Certified correlations of a spin-½ Heisenberg strip with four sites, one triangle and one hexagon per cell

Each cell n ∈ ℤ has spins aₙ, bₙ, cₙ and dₙ of length ½ (ħ = 1), and

H = Σₙ [aₙ·bₙ + aₙ·cₙ + bₙ·dₙ + cₙ·aₙ₊₁ + cₙ·bₙ₊₁ + dₙ·cₙ₊₁].

Bound the mean of O = cₙ·bₙ₊₁, averaged over n, in every ground state, and then other correlations.

Bounds, including those on probabilities, are rounded outwards (lower ones down, upper ones up). Widths and probabilities come from the printed bounds.

The spectrum of O runs from −0.75 to 0.25. A matrix-product state of bond dimension χ = 48 has energy at most U = −1.9315 per cell. A ground state of H is a trial state for H + tΣₙO, so if that operator's energy is at least L(t), then t⟨O⟩ ≥ L(t) − U.

For t = 1, that operator is the sum of the translates of

K = 0.6 a₂·b₂ + 0.4 a₃·b₃ + a₂·c₂ + b₂·d₂ + 0.3 c₁·a₂ + 0.7 c₂·a₃ + 0.9 c₁·b₂ + 1.1 c₂·b₃ + d₁·c₂.

The lowest sectors of K begin at −2.3333 for total spin 0, −2.332 for 1 and −2.324 for 2. So ⟨O⟩ ≥ (−2.334 + 1.9315)/1 ≥ −0.403.

Averaged over translations, any state's density matrix on the consecutive sites c₁, d₁, a₂, b₂, c₂, d₂, a₃, b₃, c₃, d₃, a₄ (written c₁…a₄) has equal marginals on its first and last seven spins. Minimizing the energy over all such matrices, at round values of t picked with hindsight from the optimization below, gives:

t | L(t) | ⟨O⟩
−1 | −2.040 | ≤ 0.109
−0.5 | −1.957 | ≤ 0.051
−0.2 | −1.9390 | ≤ 0.038
0.1 | −1.9642 | ≥ −0.327
0.2 | −1.9806 | ≥ −0.246
0.5 | −2.055 | ≥ −0.247

With t optimized for each side, and shown rounded, the interval closes as follows. Each row rests on separate certificates, which are not printed. At infinite t, H drops out, which leaves a bound on O alone, such as an end of its spectrum. Widths are fractions of the operator's spectral range.

best cluster tried of each length, by L(0) | L(0) | best t (lower, upper) | ⟨O⟩ | width | time
c₁…d₂ | −2.304 | 1.58, −∞ | −0.697 to 0.25 | 95% | 0.06 s
c₁…a₃ | −2.099 | 1.2, −1.2 | −0.687 to 0.222 | 91% | 0.08 s
c₁…b₃ | −2.036 | 0.784, −0.97 | −0.350 to 0.217 | 57% | 0.1 s
d₁…d₃ | −1.990 | 0.706, −0.412 | −0.337 to 0.110 | 45% | 0.2 s
c₁…d₃ | −1.968 | 0.47, −0.345 | −0.283 to 0.046 | 33% | 0.7 s
c₁…a₄ | −1.952 | 0.3147, −0.322 | −0.232 to 0.020 | 25% | 3 s

Without any U, c₁…a₄ allows −0.75 to 0.25; with U = −1.033 (χ = 1), −0.733 to 0.25; with U = −1.442 (χ = 2), −0.640 to 0.25; with U = −1.854 (χ = 4), −0.382 to 0.186; with U = −1.918 (χ = 8), −0.270 to 0.060.

The same method bounds other means. The last two columns, from the density matrix that gives L(0) and from the trial state, are uncertified.

operator | spectral range | proved on c₁…a₄ | width | at L(0) | trial state
aₙ·bₙ | 1 | −0.353 to −0.125 | 23% | −0.236 | −0.242
aₙ·cₙ | 1 | −0.581 to −0.364 | 22% | −0.481 | −0.499
bₙ·dₙ | 1 | −0.648 to −0.486 | 16% | −0.577 | −0.587
cₙ·aₙ₊₁ | 1 | −0.328 to −0.109 | 22% | −0.218 | −0.217
cₙ·bₙ₊₁ | 1 | −0.232 to 0.020 | 25% | −0.102 | −0.072
dₙ·cₙ₊₁ | 1 | −0.445 to −0.228 | 22% | −0.338 | −0.313
bₙ·cₙ | 1 | 0.051 to 0.175 | 12% | 0.119 | 0.130
cₙ·dₙ | 1 | −0.216 to −0.037 | 18% | −0.123 | −0.136
dₙ·aₙ₊₁ | 1 | 0.114 to 0.221 | 11% | 0.177 | 0.176

These averages over n have consequences. The spins aₙ and cₙ are entangled for at least some n, as −0.364 < −0.25, the limit for separable states, and form a singlet with mean probability 61.4 to 83.1%. The spins bₙ and dₙ are entangled for at least some n, as −0.486 < −0.25, and form a singlet with mean probability 73.6 to 89.8%. The sign of ⟨cₙ·bₙ₊₁⟩ stays open.